Bound states of a network with eight attractive vertices and three leads

The wires are AB, DE, FH, GJ, JL, LM of length 1; AC, BG, CD, CF, JK, KM, KN of length 2; FG, HI, IN of length 3. Half-infinite leads start at C, E and F. A continuous ψ has the energy ∫ψ′² + Σαψ(vertex)², with α = −1 at A, B, D, E, F, H, I and K; α = 0 at G and J; α = 2 at C, L, M and N. Count the levels λ = −κ² below the continuum, and bound them.

Bounds on λ and κ are rounded outwards (lower ones down, upper ones up), and for the supersolution κ coth κℓ is rounded down and κ/sinh κℓ up. Percentages and factors come from the printed bounds, and are rounded up.

For given vertex values, named after the vertices, the least energy is approached with ψ linear on the wires and nearly constant on the leads:

A²/2 + B²/2 + 7C²/2 + D²/2 + 5F²/6 + 11G²/6 + H²/3 − I²/3 + 5J²/2 + K²/2 + 4L² + 7M²/2 + 17N²/6 − 2AB − AC − BG − CD − CF − 2DE − 2FG/3 − 2FH − 2GJ − 2HI/3 − 2IN/3 − JK − 2JL − KM − KN − 2LM
= (1/2)(A − 2B − C)² − (3/2)(B + 2C/3 + G/3)² + (1/2)(D − C − 2E)² − 2(E + C/2)² + (11/3)(C − 3F/22 + G/11)² + (101/132)(F − 38G/101 − 132H/101)² + (188/101)(G − 19H/94 − 101J/188)² − (148/141)(H + 47I/148 + 57J/296)² − (101/444)(I − 57J/202 + 148N/101)² + 4(L − J/4 − M/4)² + (13/4)(M − J/13 − 2K/13)² + (4597/2626)(J − 1414K/4597 − 247N/4597)² + (2367/9194)(K − 1621N/789)² + (1173/526)N².

With four negative squares, there are exactly four negative levels.

Cutting every wire at its midpoint lowers all levels, and forcing ψ = 0 at a vertex's neighbours raises the lowest. Either way, each attractive vertex is left at the centre of a star, whose κ solves one equation.

vertex | cut star | pinned star
A, B, D | κ[tanh(κ/2) + tanh(κ)] = 1, κ ≤ 0.888 | unbound: Σ1/ℓ = 3/2 ≥ 1
E | κ[1 + tanh(κ/2)] = 1, κ ≤ 0.739 | unbound: Σ1/ℓ = 1 ≥ 1
F | κ[1 + tanh(κ/2) + tanh(κ) + tanh(3κ/2)] = 1, κ ≤ 0.449 | unbound: Σ1/ℓ = 11/6 ≥ 1
H | κ[tanh(κ/2) + tanh(3κ/2)] = 1, κ ≤ 0.816 | unbound: Σ1/ℓ = 4/3 ≥ 1
I | κ[2 tanh(3κ/2)] = 1, κ ≤ 0.661 | κ[2 coth(3κ)] = 1, κ ≥ 0.429
K | κ[3 tanh(κ)] = 1, κ ≤ 0.612 | unbound: Σ1/ℓ = 3/2 ≥ 1

So −0.789 ≤ λ₁ ≤ −0.184.

For given vertex values, the least energy plus κ²∫ψ² is a quadratic form. Its matrix Q has the diagonal α + κ×(leads) + Σκ coth κℓ and the off-diagonals −κ/sinh κℓ. At κ = 0.73, (κ coth κℓ, κ/sinh κℓ) is (1.171, 0.917) for ℓ = 1; (0.813, 0.359) for ℓ = 2; (0.748, 0.166) for ℓ = 3. Rounded down and applied to (33, 33, 6, 49, 50, 3, 6, 4, 2, 3, 2, 1, 1, 1), Q gives

A: 0.984×33 − 0.917×33 − 0.359×6 = 0.057
B: 0.984×33 − 0.917×33 − 0.359×6 = 0.057
C: 5.169×6 − 0.359×(33 + 49 + 3) = 0.499
D: 0.984×49 − 0.359×6 − 0.917×50 = 0.212
E: 0.901×50 − 0.917×49 = 0.117
F: 2.462×3 − 0.359×6 − 0.166×6 − 0.917×4 = 0.568
G: 2.732×6 − 0.359×33 − 0.166×3 − 0.917×3 = 1.296
H: 0.919×4 − 0.917×3 − 0.166×2 = 0.593
I: 0.496×2 − 0.166×(4 + 1) = 0.162
J: 3.155×3 − 0.917×(6 + 1) − 0.359×2 = 2.328
K: 1.439×2 − 0.359×(3 + 1 + 1) = 1.083
L: 4.342×1 − 0.917×(3 + 1) = 0.674
M: 3.984×1 − 0.359×2 − 0.917×1 = 2.349
N: 3.561×1 − 0.166×2 − 0.359×2 = 2.511

Such a positive vector with no negative row (a supersolution) makes Q positive semidefinite, so λ₁ ≥ −0.5329. In general Q has one negative pivot for each level below −κ². Take the pivots from A to N.

At κ = 0.726 they are 0.980, 0.121, 4.09, 0.948, 0.0086, 2.31, 0.444, 0.440, 0.427, 0.712, 1.25, 2.99, 3.51, 3.33, and at 0.725 the negative one is G's −0.33, so −0.5271 ≤ λ₁ ≤ −0.5256.
At κ = 0.707 they are 0.957, 0.070, 3.20, 0.915, −0.059, 2.38, 0.422, 0.511, 0.397, 1.01, 1.26, 3.40, 3.55, 3.32, and at 0.706 the negative ones are E's −0.063 and J's −0.33, so −0.4999 ≤ λ₂ ≤ −0.4984.
At κ = 0.565 they are 0.801, −0.323, 5.17, 0.769, −0.502, 1.94, 2.84, 0.242, 0.019, 2.55, 1.02, 3.83, 3.37, 0.561, and at 0.564 the negative ones are B's −0.33, E's −0.51 and N's −0.14, so −0.3193 ≤ λ₃ ≤ −0.3180.
At κ = 0.277 they are 0.576, −1.12, 4.13, 0.521, −1.57, 1.21, 2.10, −0.398, 0.037, 2.01, 0.538, 3.46, 2.74, 0.116, and at 0.276 the negative ones are B's −1.1, E's −1.6, H's −0.40 and N's −0.041, so −0.07673 ≤ λ₄ ≤ −0.07617.

Against those upper bounds, κ² of the deepest cut stars overstates the binding energies by at most 51%, 59%, a factor of 2.5 and a factor of 8.8, and the supersolution, with κ set just above the numerical ground state's, overstates the first by at most 1.4%.